Ground-state energy of soft matter on a line with the dome-shaped repulsion max(0, 1 − (r/1.5)²)²

Identical classical particles lie on a line at mean density 1, with the pair energy v(r) = max(0, 1 − (r/1.5)²)². They may coincide. Bound e₀, the infimum of the energy per particle e over all periodic configurations, with any cell and any number of particles in it.

Bounds are rounded outwards (lower ones down, upper ones up) after allowing for numerical error, which can move even a round value. Unless stated otherwise, gaps come from the printed bounds.

Poisson summation gives, for any smooth and rapidly falling radial h,
e = [ĥ(0) − h(0)]/2 + ½ Σ n (v − h)(r) + ½ Σ m ĥ(k),
where n is the mean number of partners at distance r, m ≥ 0 is the Bragg intensity at |k| > 0 (1 for each reciprocal vector of a lattice), and transforms use exp(−2πik·x). The first term is Cohn and Kumar's bound if h ≤ v and ĥ ≥ 0. Numerically v̂(0) = 1.600, and v̂ dips to −0.066 at k = 0.74, so h = v isn't allowed. The evenly spaced crystal has its first Bragg shell at 1.000, and putting that at the dip would take (1.000/0.74) = 1.4 particles per site.

The best trial crystal from a wider scan, and four of its rivals, with each pair on a site costing v(0) = 1. Both v and e use the unrounded r, and e covers all shells, with the tail bounded.
crystal | per site | first three r (n) on other sites | v(r) | e, at most
evenly spaced | 1 | 1 (2), 2 (2), 3 (2) | 0.309, 0, 0 | 0.3087
evenly spaced | 2 | 2 (4), 4 (4), 6 (4) | 0, 0, 0 | 0.501
evenly spaced | 3 | 3 (6), 6 (6), 9 (6) | 0, 0, 0 | 1.001
evenly spaced | 4 | 4 (8), 8 (8), 12 (8) | 0, 0, 0 | 1.51
evenly spaced | 5 | 5 (10), 10 (10), 15 (10) | 0, 0, 0 | 2.01
Thick alternating slabs of two crystals do better: evenly spaced with 2 per site (volume 0.72 per particle, e ≤ 0.51230) and evenly spaced with 1 per site (volume 1.18 per particle, e ≤ 0.14528). The lever rule gives them 9/23 and 14/23 of the particles, so e₀ ≤ 0.2889.

A certificate of degree 3. With x = 0.5πr² and y = πk²/0.5, the transform takes x, x², x³ times e⁻ˣ to 0.5 − y, 0.75 − 3y + y², 1.875 − 11.25y + 7.5y² − y³ times 0.5^(−1/2) e⁻ʸ. So
h = (0.999 + 0.116x + 0.176x² − 0.092x³) e⁻ˣ has
ĥ = 0.5^(−1/2) (1.0165 + 0.391y − 0.514y² + 0.092y³) e⁻ʸ.
Interval arithmetic proves h ≤ v and ĥ ≥ 0. It's nearly tight at r = 0 (v = 1.000, h = 0.9990), r = 1.38 (v = 0.02359, h = 0.02301) and k = 0.73 (ĥ = 0.00083). With ĥ(0) = 1.4375 it gives e₀ ≥ 0.219.

Higher degrees, verified in the same way, with the best of five widths. Gaps are relative to the upper bound. The shells (uncertified) are the first with a weight over 0.001 in the relaxed optimum, the cheapest n, m ≥ 0 that obey Poisson's formula to that degree. No configuration need have them.
degree | x/πr² | r (n) | k (m) | lower bound | gap | seconds (for that width)
3 | 0.5 | 0 (0.37), 1.378 (2.78) | 0.729 (2.02) | 0.2210 | 24% | 0.04
7 | 0.5 | 0 (0.38), 1.379 (2.76), 2.758 (2.76) | 0.725 (2), 1.451 (2) | 0.2225 | 23% | 0.04
Degrees 15, 27 and 41 gave no better verified bound. So 0.2225 ≤ e₀ ≤ 0.2889.

The gap, from unrounded values, shell by shell in the best trial state (within a slab, m is multiplied by its density):
crystal, per site | shell | n or m | share of gap
evenly spaced, 2 | r = 0 | 1 | under 0.1%
evenly spaced, 2 | r = 1.44 | 4 | 3.3%
evenly spaced, 2 | k = 0.694 | 2.78 | 1.8%
evenly spaced, 2 | k = 1.389 | 2.78 | under 0.1%
evenly spaced, 1 | r = 1.18 | 2 | 17.4%
evenly spaced, 1 | r = 2.36 | 2 | 2.4%
evenly spaced, 1 | k = 0.847 | 1.69 | 10.5%
evenly spaced, 1 | k = 1.695 | 1.69 | under 0.1%
The density difference between the slabs, which is intensity near k = 0, supplies 64.6%. Farther shells supply under 0.1%.

The last h also proves e₀ ≥ 0.7225ρ − 0.5 at every density ρ. If no two particles are closer than r₀, h ≤ v is only needed beyond it, and degree 41 gives e ≥ 0.2412 for r₀ = 0.3, e ≥ 0.2536 for r₀ = 0.5 and e ≥ 0.2592 for r₀ = 0.7. That isn't enough to prove that particles must cluster.

The relaxed optimum ignores that particles are indivisible. Its shells, unrounded, give the count X in a random interval of length 1.4 the variance 0.028, but an integer with that mean has at least 0.24. Averaging (X − 1)(X − 2) ≥ 0 gives Yamada's condition Σ n γ(r) ≥ 0.8, where γ is the overlap of two such windows, which ends at r = 1.4. So h + λγ ≤ v adds 0.4λ to the bound. With λ ≈ 0.70 and a new h of degree 7, 0.2677 ≤ e₀ ≤ 0.2889, which closes 68% of the gap. The first shells move to r (n) = 0 (0.28), 1.24 (2.56), 2.481 (2.57).